Building a superpotential for a Martin-type power law for charmonium, one function at a time

In the continuum in three dimensions, H = −0.625∇² + V(r), in GeV and GeV⁻¹, for two quarks of mass 1.6, with V(r) = 7r^(1/10) − 8. Bound the lowest level E with ℓ = 0 and with ℓ = 1 by factorizing H. Errors are relative to the kinetic energy.

Bounds are rounded outwards (lower ones down, upper ones up). Errors come from the printed numbers, unless stated otherwise.

For ℓ = 0 and any φ(r), let A = d/dr − 1/r + φ. On reduced radial functions H = 0.625A†A + L, where L = V + 0.625(φ′ + 2φ/r − φ²), so E ≥ inf L (Barta), as A†A ≥ 0. If the solution of Au = 0 has a finite norm and energy, it gives the upper bound ⟨L⟩. Maximizing inf L is a convex problem. Of 28 candidate terms, each step adds the one that does best and can be rounded and proved in interval arithmetic, with near ties going to the shorter formula. A few of the others, picked by rank, are compared with it, using unrounded and uncertified optima. The tables give each step's bounds, L at a few radii, and the time to round and prove the lower bound. Errors are measured from the middle of the node count's interval.

1. Alone, r^(1/20) leaves an error of 38%. Using a constant instead would make it 1.1 times as large, and using 1/(5 + r) instead would make it 1.7 times as large. With φ = 0.7r^(1/20), L = 0.896875/r^(19/20) − 8 + 6.69375r^(1/10) ≥ −0.43, tightest at r ≈ 1.3. Here u = r exp(−2r^(21/20)/3).
2. Adding r e^(−0.2r) removes 91% of the error. That gain would be 96% as large with r/√(4 + r²), 54% with 1/(2 + r) and under 1% with 1/r. With φ = 0.26r^(1/20) + 0.412r e^(−0.2r), L = 0.333125/r^(19/20) − 8 + 6.95775r^(1/10) + 0.7725e^(−0.2r) − 0.0515r e^(−0.2r) − 0.1339r^(21/20) e^(−0.2r) − 0.10609r²e^(−0.4r) ≥ −0.302, tightest at r ≈ 0.85 and 2.6. Here u = r exp(−26r^(21/20)/105 + 10.3e^(−0.2r) + 2.06r e^(−0.2r)).
3. Adding r/√(0.25 + r²) removes 56% of the error. That gain would be 97% as large with r e^(−0.04r²), 46% with r e^(−r) and under 1% with 1/r. With φ = 0.063r^(1/20) + 0.406r e^(−0.2r) + 0.206r/√(0.25 + r²), φ′ = 0.00315/r^(19/20) + 0.0812(5 − r)e^(−0.2r) + 0.412/(1 + 4r²)^(3/2) and L ≥ −0.2952, tightest at r ≈ 2.3.

A validated node count gives −0.289939 < E < −0.289938, with a kinetic energy near 0.367.
step | lower | error | upper | error | L(0.3) | L(0.93) | L(1.7) | L(2.7) | L(5) | time
1 | −0.43 | 38% | −0.266 | 6.5% | 0.749 | −0.394 | −0.400 | −0.258 | 0.057 | 9 ms
2 | −0.302 | 3.3% | −0.28947 | 0.13% | −0.117 | −0.300 | −0.296 | −0.301 | −0.192 | 30 ms
3 | −0.2952 | 1.4% | −0.28949 | 0.12% | −0.2831 | −0.2945 | −0.2932 | −0.2933 | −0.1723 | 70 ms

Refitting without one term multiplies the final unrounded error by 130 (r^(1/20)), 23 (r e^(−0.2r)) and 2.2 (r/√(0.25 + r²)). At step 3 the dual optimum (uncertified), the lowest-energy distribution that these terms can't rule out, puts probabilities 0.009, 0.352 and 0.639 at r ≈ 0.177, 0.852 and 2.33. Its ⟨r⟩ ≈ 1.79 and ⟨V⟩ ≈ −0.654 compare with the true 1.81 and −0.657.

For ℓ = 1, L = V + 0.625(φ′ + 4φ/r − φ²).

1. Alone, r^(1/20) leaves an error of 20%. Using a constant instead would make it 1.1 times as large, and using 1/(10 + r) instead would make it 1.6 times as large. With φ = 0.7r^(1/20), L = 1.771875/r^(19/20) − 8 + 6.69375r^(1/10) ≥ 0.077, tightest at r ≈ 2.4. Here u = r² exp(−2r^(21/20)/3).
2. Adding r e^(−0.1r) removes 95% of the error. That gain would be 99.8% as large with r/√(25 + r²). With φ = 0.3r^(1/20) + 0.2173r e^(−0.1r), L = 0.759375/r^(19/20) − 8 + 6.94375r^(1/10) + 0.6790625e^(−0.1r) − 0.01358125r e^(−0.1r) − 0.0814875r^(21/20) e^(−0.1r) − 0.02951205625r²e^(−0.2r) ≥ 0.1516, tightest at r ≈ 2.1 and 4.5. Here u = r² exp(−2r^(21/20)/7 + 21.73e^(−0.1r) + 2.173r e^(−0.1r)).
3. Adding r/(4 + r²) removes 74% of the error. That gain would be 97% as large with r/√(1 + r²). With φ = 0.16r^(1/20) + 0.244r e^(−0.1r) + 0.3535r/(4 + r²), φ′ = 0.008/r^(19/20) + 0.0244(10 − r)e^(−0.1r) − 0.3535(2 + r)(r − 2)/(4 + r²)² and L ≥ 0.1548, tightest at r ≈ 1.8 and 3.7.

A validated node count gives 0.1559049 < E < 0.1559050, with a kinetic energy near 0.388.
step | lower | error | upper | error | L(0.8) | L(1.9) | L(2.9) | L(4.2) | L(7) | time
1 | 0.077 | 20% | 0.172 | 4.1% | 0.736 | 0.100 | 0.090 | 0.180 | 0.411 | 8 ms
2 | 0.1516 | 1.1% | 0.15605 | 0.037% | 0.2704 | 0.1519 | 0.1532 | 0.1519 | 0.1761 | 30 ms
3 | 0.1548 | 0.28% | 0.155939 | 0.0088% | 0.1640 | 0.1549 | 0.1550 | 0.1552 | 0.1891 | 70 ms

At step 3 the dual optimum (uncertified), the lowest-energy distribution that these terms can't rule out, puts probabilities 0.258 and 0.742 at r ≈ 1.45 and 3.54. Its ⟨r⟩ ≈ 3.00 and ⟨V⟩ ≈ −0.232 compare with the true 3.02 and −0.232.

These factorizations alone put the excitation energy between 0.4442 and 0.4512.